The Neumann gap of a polyomino of 23 squares

· A · · · · ·
B C D · · · ·
· E F · G H ·
· I J K L M N
O P Q R S · ·
· T U V W · ·

With ∂ψ/∂n = 0 on the boundary of these 23 unit squares, the continuum −∇² has λ₁ = 0. Bound λ₂. Where does the comparison with a graph lose?

Bounds are rounded outwards (lower ones down, upper ones up). Widths come from the printed bounds.

Let m be the mean of ψ on a square. Over adjacent pairs, Σ(m − m′)² ≤ ∫|∇ψ|², and the variance within the squares is at most ∫|∇ψ|²/π². Adding the variances between and within them gives 1/λ₂ ≤ 1/a + 1/π², where a is the gap of the squares' graph Laplacian.

Dropping CE, EI, HM, IP, KR, LS, TU, UV and VW leaves a tree. Join every pair of squares by its path. By Cauchy–Schwarz, 23/a is at most the largest total length of the paths through one link.

link | smaller side | sizes | each side's summed distances to it | total length
JQ | OPQRSTUVW | 9, 14 | 14, 34 | 9×14 + 14×14 + 9×34 = 628
JK | GHKLMN | 6, 17 | 11, 40 | 6×17 + 17×11 + 6×40 = 529
FJ | ABCDEF | 6, 17 | 10, 41 | 6×17 + 17×10 + 6×41 = 518
KL | GHLMN | 5, 18 | 6, 57 | 5×18 + 18×6 + 5×57 = 483
DF | ABCD | 4, 19 | 5, 59 | 4×19 + 19×5 + 4×59 = 407
QR | RSVW | 4, 19 | 4, 54 | 4×19 + 19×4 + 4×54 = 368
CD | ABC | 3, 20 | 2, 78 | 3×20 + 20×2 + 3×78 = 334
PQ | OPT | 3, 20 | 2, 57 | 3×20 + 20×2 + 3×57 = 271
GL | GH | 2, 21 | 1, 78 | 2×21 + 21×1 + 2×78 = 219
LM | MN | 2, 21 | 1, 78 | 2×21 + 21×1 + 2×78 = 219
RS | SW | 2, 21 | 1, 74 | 2×21 + 21×1 + 2×74 = 211
AC | A | 1, 22 | 0, 99 | 22 + 99 = 121
BC | B | 1, 22 | 0, 99 | 22 + 99 = 121
GH | H | 1, 22 | 0, 99 | 22 + 99 = 121
MN | N | 1, 22 | 0, 99 | 22 + 99 = 121
SW | W | 1, 22 | 0, 95 | 22 + 95 = 117
OP | O | 1, 22 | 0, 78 | 22 + 78 = 100
PT | T | 1, 22 | 0, 78 | 22 + 78 = 100
RV | V | 1, 22 | 0, 76 | 22 + 76 = 98
EF | E | 1, 22 | 0, 67 | 22 + 67 = 89
QU | U | 1, 22 | 0, 61 | 22 + 61 = 83
IJ | I | 1, 22 | 0, 56 | 22 + 56 = 78

So a ≥ 23/628 and λ₂ ≥ 0.0364. The full Laplacian has the diagonal (1, 1, 4, 2, 3, 3, 2, 2, 3, 4, 3, 4, 3, 1, 1, 4, 4, 4, 3, 2, 3, 3, 2). With 0.136 taken off it, the pivots are 0.864, 0.864, 1.55, 1.22, 1.88, 0.796, 1.86, 1.33, 1.50, −0.129, 10.6, 3.02, 1.46, 0.178, 0.864, 4.84, 5.16, 3.48, 1.05, 1.56, 2.06, 2.04, 0.040. Only J's is negative, so a > 0.136 and λ₂ ≥ 0.134. From above, try a bilinear ψ with these corner values:

  ·  23  23   ·   ·   ·   ·   ·
 22  22  20  18   ·   ·   ·   ·
 22  19  16  15 −17 −18 −19   ·
  ·  11   9   4 −12 −17 −20 −22
  4   5   3  −2  −8 −14 −21 −22
  4   3   0  −3  −7  −9   ·   ·
  ·   1  −1  −4  −7  −8   ·   ·

Summed from A to W, ∫|∇ψ|² = (34 + 36 + 112 + 88 + 376 + 556 + 124 + 28 + 240 + 366 + 832 + 256 + 172 + 16 + 10 + 76 + 124 + 154 + 166 + 52 + 60 + 76 + 16)/6 = 1985/3, ∫ψ² = (17440 + 16272 + 13396 + 10756 + 6994 + 4630 + 9274 + 12334 + 1884 + 624 + 1120 + 5980 + 11746 + 16264 + 580 + 310 + 70 + 976 + 3328 + 46 + 174 + 1030 + 2170)/36 = 68699/18 and ∫ψ = 3/2. Without its mean, ψ gives λ₂ ≤ 0.174. On triangles of diameter h, Crouzeix–Raviart elements with Liu's correction, and conforming linear ones, give these lower and upper bounds:

h | edges | lower | upper | width/upper | time
1 | 153 | 0.143 | 0.175 | 18% | 9 ms
1/2 | 582 | 0.152 | 0.165 | 7.9% | 20 ms
1/4 | 2268 | 0.1561 | 0.1609 | 3.0% | 40 ms
1/8 | 8952 | 0.1575 | 0.1595 | 1.3% | 0.6 s (also bounding λ₃ to λ₆)

Test each step on an accurate normalized trial state, of energy 0.1585 (uncertified). Its Σ(m − m′)² is 0.136, which is 86% of that energy. Its means carry 98.8% of the norm, and their Rayleigh quotient on the graph is 0.138, against a ≈ 0.137. The largest jumps in m are 0.13 at JK, 0.13 at KL, 0.12 at FJ and 0.10 at EI.